Bose–Hubbard model on the zigzag chain at fixed chemical potential: moment bootstrap

Each site of the infinite zigzag chain (short bonds join i to i + 1, and long bonds i to i + 2) holds any number of bosons, n = b†b. A site has 2 short bonds and 2 long bonds.
H = −Σ_short (b_i†b_j + h.c.) − ½ Σ_long (b_i†b_j + h.c.) + 4 Σ n_i(n_i − 1) − 4 Σ n_i.
Bound e, the lowest energy per site over all particle numbers.

Bounds and proved ranges are rounded outwards (lower ends down, upper ends up). Gaps come from the rounded bounds.

For a first lower bound, dropping (b_i − b_j)†(b_i − b_j) ≥ 0 from every bond leaves 4n(n − 1) − 7n on each site. For n = 0, 1, 2, … this convex function starts 0, −7, −6, 3, so e ≥ −7.

Trial states give the upper bounds −4.923 from a mean-field product with ⟨n⟩ = 1.20 and |⟨b⟩| = 0.92; −5.024 from a product of clusters of 4 sites; −5.076, −5.116, −5.120 and −5.121 from matrix-product states of bond dimension 2, 4, 8 and 12.

The bootstrap works with the moments of a large periodic lattice's ground state, which stays a ground state when averaged over the space group, complex conjugation and the global phase. Let 1 be a neighbour of site 0 across a short bond and 2 be a neighbour across a long bond, and average over the choices. Then
e = −4⟨n⟩ + 4⟨b†²b²⟩ − 2⟨b₀†b₁⟩ − ⟨b₀†b₂⟩.
Minimizing this under constraints that the ground state obeys gives a lower bound. For any operators O, the matrix ⟨O†O′⟩ is positive (positivity), and ⟨[H, O]⟩ = 0 (stationarity). As no O can lower the energy, the matrix G(O, O′) = ½⟨O†[H, O′] + O′†[H, O]⟩ is positive too (stability). For example,
G(b, b) = 4⟨n⟩ − 8⟨b†²b²⟩ + 2⟨b₀†b₁⟩ + ⟨b₀†b₂⟩
G(b†, b†) = −4 + 12⟨n⟩ + 8⟨b†²b²⟩ − 2⟨b₀†b₁⟩ − ⟨b₀†b₂⟩
G(n, n) = 2⟨b₀†b₁⟩ + ⟨b₀†b₂⟩
G(b², b²) = −16⟨b†³b³⟩ + 4⟨b₀†²b₀b₁⟩ + 2⟨b₀†²b₀b₂⟩
G(b†b², b†b²) = −4⟨b†²b²⟩ − 20⟨b†³b³⟩ − 8⟨b†⁴b⁴⟩ + 4⟨b₀†²b₀b₁⟩ + 2⟨b₀†²b₀b₂⟩ + 2⟨b₀†³b₀²b₁⟩ + ⟨b₀†³b₀²b₂⟩
G(b†², b†²) = 96⟨n⟩ + 96⟨b†²b²⟩ + 16⟨b†³b³⟩ − 8⟨b₀†b₁⟩ − 4⟨b₀†b₂⟩ − 4⟨b₀†²b₀b₁⟩ − 2⟨b₀†²b₀b₂⟩
G(b, b†b²) = −4⟨b†²b²⟩ − 8⟨b†³b³⟩ + 2⟨b₀†²b₀b₁⟩ + ⟨b₀†²b₀b₂⟩

The first rung is positivity for the operators 1, b₀², b₀³, and b, b† and n on site 0 and its 4 neighbours. Later rungs add stationarity and stability, which grow with the moments in use, and these groups of operators with their adjoints (not counting any that the first rung has):
hops (8 operators): b_i†b_j, n_j on bonds at site 0
far (48 operators): b within seven steps
two-step (20 operators): b_i†b_k for two-step paths that contain site 0, other than the hops
cubics (42 operators): b_i, n_i b_i, n_i b_j, b_i†b_j² on the hops' bonds
pairs (17 operators): b_i², b_i b_j there
quartics (25 operators): b_i†²b_i², b_i†²b_i b_j, n_i n_j there
integers: ⟨O†(n₀ − m)(n₀ − m − 1)O′⟩ is positive, for m = 0…3 and O of degree 2 or less
Each dual certificate is checked in interval arithmetic. Its residual is controlled by a priori bounds ⟨b†ᵏbᵏ⟩ ≤ 1.9, 1.7, 0.91, 0.73, … for k = 1, 2, …, which follow from G(bᵏ, bᵏ) ≥ 0.

Each row keeps the earlier constraints. Where there was a choice, the first column shows the gap that each candidate would leave, and the best was taken. Gaps to −5.121 are relative to the size of the best trial state's hopping energy, which is 2.67.
gap if added | added | moments | largest matrix | e ≥ | gap | seconds (other candidates excluded)
– | first rung | 11 | 6 | −7.563 | 91% | 0.03
– | stationarity and stability | 17 | 6 | −7.563 | 91% | 0.03
hops 17%, far 91%, two-step 22%, cubics 18%, pairs 91%, quartics 58%, integers 70% | hops | 84 | 14 | −5.565 | 17% | 0.06
far 17%, two-step 14%, cubics 11%, pairs 12%, quartics 7.5%, integers 17% | quartics | 221 | 39 | −5.321 | 7.5% | 0.1
far 7.5%, two-step 5.1%, cubics 6.9%, pairs 7.5%, integers 7.1% | two-step | 407 | 59 | −5.258 | 5.1% | 0.4
far 5.1%, cubics 4.8%, pairs 5.0%, integers 4.9% | cubics | 589 | 59 | −5.248 | 4.8% | 1
far 3.6%, pairs 4.7%, integers 4.4% | far | 1170 | 59 | −5.217 | 3.6% | 6
pairs 3.6%, integers 3.4% | integers | 1191 | 59 | −5.211 | 3.4% | 6
– | pairs | 1191 | 59 | −5.211 | 3.4% | 6
The last rung has 175 stationarity equations. Its gap is 11%* without quartics, 9.7% without stability, 4.8% without cubics, 4.7% without hops, 4.3% without far, 4.3% without two-step, 3.6% without integers, 3.5% without stationarity and still 3.4% without pairs. An asterisk means that the solver stalled short of the optimum, and the entry is the best that was certified with those constraints or some of them.

Some optimal moments of the first and last rungs follow. They are uncertified, and quantities at an optimum use their unrounded values. Extremizing a moment on the last rung, with the energy held below the best trial state's, proves a range for it. A dash marks a first-rung moment that isn't in e, or a range that wasn't calculated.
moment | first rung | last rung | proved range
⟨n⟩ | 1.37 | 1.21 | 1.09 to 1.32
⟨b†²b²⟩ | 0.52 | 0.57 | 0.37 to 0.79
⟨b₀†b₁⟩ | 1.37 | 0.91 | 0.76 to 1.04
⟨b₀†b₂⟩ | 1.375 | 0.855 | –
⟨n₀n₁⟩ | – | 1.369 | –
⟨b†³b³⟩ | – | 0.075 | –
At the last optimum, G(b, b†b²)² ≤ G(b, b) G(b†b², b†b²) reads 0.668² ≤ 2.92 × 1.11. The density is strictly between 1 and 2, which excludes a Mott insulator of integer filling. In all, −5.211 ≤ e ≤ −5.121. Fitted to the last rung's moments, the operator A ≈ b₀ + 1.42n₀b₀ − 0.64 Σ_short b_j − 0.05 Σ_long b_j + 0.07n₀ Σ_short b_j + 0.016n₀ Σ_long b_j − 0.58 Σ_short n_j b_j − 0.017 Σ_long n_j b_j has ⟨A†A⟩ = 0.0032 before rounding, against 1.2 for its first term alone, so its square is a nearly tight constraint.

With stationarity, stability, hops, quartics and two-step added, at other chemical potentials:
coefficient of Σ n | e ≥ | trial state's e | ⟨n⟩
0 | −1.38 | −1.24 | 0.53 to 0.89
−2 | −3.11 | −2.95 | 0.77 to 1.11
−6 | −7.97 | −7.79 | 1.27 to 1.64
−8 | −11.21 | −11.00 | 1.53 to 1.90